How much charge puts NaLi¹³⁺'s 3dδ level at −625/72?

An electron in ℝ³ has H = −½Δ − λ(11/r_A + 3/r_B) in atomic units, with A and B fixed 1.2 apart. 3dδ is the lowest level with axial angular momentum 2. We enclose the coupling λ at which its energy is −625/72.

Bounds are rounded outwards (lower ones down, upper ones up), and the denominator ⟨P·WP⟩ is rounded down. Gaps come from the printed bounds.

Put ξ = (r_A+r_B)/1.2, η = (r_B−r_A)/1.2 and ψ = (x+iy)²e^(−2.5ξ)P(ξ,η), with AB along z. Times 2r_Ar_B, the equation becomes LP = λWP, with W = 16.8ξ + 9.6η ≥ 7.2 and
LP = −(ξ²−1)(P_ξξ − 5P_ξ) − 6ξ(P_ξ − 2.5P) − (1−η²)(P_ηη − 6.25P) + 6ηP_η.
L is symmetric for the weight [(ξ²−1)(1−η²)]²e^(−5ξ), under which ξ and η are independent, with ⟨ξ⟩ = 73/43, ⟨ξ²⟩ = 653/215, ⟨η²⟩ = 1/7, ⟨η⁴⟩ = 1/21, ⟨η⁶⟩ = 5/231, ⟨η⁸⟩ = 5/429 and ⟨η¹⁰⟩ = 1/143.

λ is the lowest eigenvalue of this problem, and Temple's bound needs a floor ρ under the second. The values of 1/λ are the eigenvalues of the attraction relative to −½Δ + 625/72. For one charge Z they are (6/25)Z times 1/3 (once), 1/4, 1/5, …, from hydrogen's levels at m = 2. By Weyl's inequality, the sum's second is at most A's second plus B's first. So 1/λ₂ ≤ (66/25)(1/4) + (18/25)(1/3), and ρ = 10/9 will do. Adding the two top ones already gives λ ≥ 25/28.

L acts as
L(1) = 6.25 + 15ξ − 6.25η²,
L(η) = 12.25η + 15ξη − 6.25η³,
L(η²) = −2 + 20.25η² + 15ξη² − 6.25η⁴,
L(η³) = −6η + 30.25η³ + 15ξη³ − 6.25η⁵,
so P = 1 + 2η + 2η² + η³ has LP = 2.25 + 15ξ + 18.5η + 30ξη + 34.25η² + 30ξη² + 17.75η³ + 15ξη³ − 12.5η⁴ − 6.25η⁵ and WP = 16.8ξ + 9.6η + 33.6ξη + 19.2η² + 33.6ξη² + 19.2η³ + 16.8ξη³ + 9.6η⁴.
Then ⟨P·LP⟩/⟨P·WP⟩ ≈ 82.6295/83.4870, the mean, is between 0.9897 and 0.9898, so λ ≤ 0.9898. The residual f = LP − 0.99WP is
2.25 − 1.632ξ + 8.996η − 3.264ξη + 15.242η² − 3.264ξη² − 1.258η³ − 1.632ξη³ − 22.004η⁴ − 6.25η⁵.
Averaged over η, f² is about 20.873 − 22.945ξ + 6.7796ξ², and its exact coefficients give ⟨f²⟩ ≤ 2.52. The variance is at most ⟨f²/W⟩/⟨P·WP⟩, and W ≥ 7.2 puts that under 2.52/(7.2×83.4870) ≤ 0.00420. Temple's bound, mean − variance/(ρ − mean), is λ ≥ 0.9897 − 0.00420/(10/9 − 0.9898) ≥ 0.955.

Goerisch's device recovers what W ≥ 7.2 wastes: for any polynomial w, ⟨f²/W⟩ ≤ 2⟨fw⟩ − ⟨Ww²⟩ + ⟨(f−Ww)²⟩/7.2. From 0.350 at w = 0, the best w of degrees (0,1) in ξ and η gives 0.330 (λ ≥ 0.9571), (1,2) gives 0.192 (λ ≥ 0.9707), (1,4) gives 0.0861 (λ ≥ 0.9811), (2,6) gives 0.0784 (λ ≥ 0.9819) and (4,8) gives 0.0775 (λ ≥ 0.9820).

At w = 0, dropping any term but the 1 from 1 + 2η + 2η² + η³ leaves only λ ≤ 1.06 without 2η, [0.05, 1.03] without 2η² and [0.878, 0.993] without η³.

Lehmann's method maximizes Temple's bound over all P of given degrees in ξ and η, still with ρ = 10/9. The small w has the same degrees as P, and the large w, which the gap refers to, one more in ξ and two more in η. Each row raises whichever degree turns out to help more.
degrees | λ ≥ (small w) | λ ≥ (large w) | λ ≤ | gap/λ | time
(0,0) | none | 0.296 | 1.081 | 79% | 2 ms
(0,1) | 0.727 | 0.918 | 1.012 | 9.5% | 3 ms
(0,2) | 0.930 | 0.970 | 0.993 | 2.3% | 4 ms
(0,3) | 0.9678 | 0.9826 | 0.9892 | 0.67% | 6 ms
(1,3) | 0.9817 | 0.9855 | 0.9882 | 0.27% | 20 ms
(1,4) | 0.98687 | 0.98753 | 0.98788 | 0.035% | 30 ms
(1,5) | 0.98749 | 0.98774 | 0.98787 | 0.013% | 40 ms
(2,5) | 0.987786 | 0.987829 | 0.987850 | 0.0021% | 80 ms
(2,6) | 0.9878267 | 0.9878419 | 0.9878486 | 0.00068% | 0.1 s

By scaling, charges 11 and 3 at the distance 1.2λ have the energy (−625/72)/λ². By the virial theorem, distance times energy falls as they part, so NaLi¹³⁺ at 1.2 has 3dδ below (−625/72)/0.987849 ≤ −8.787.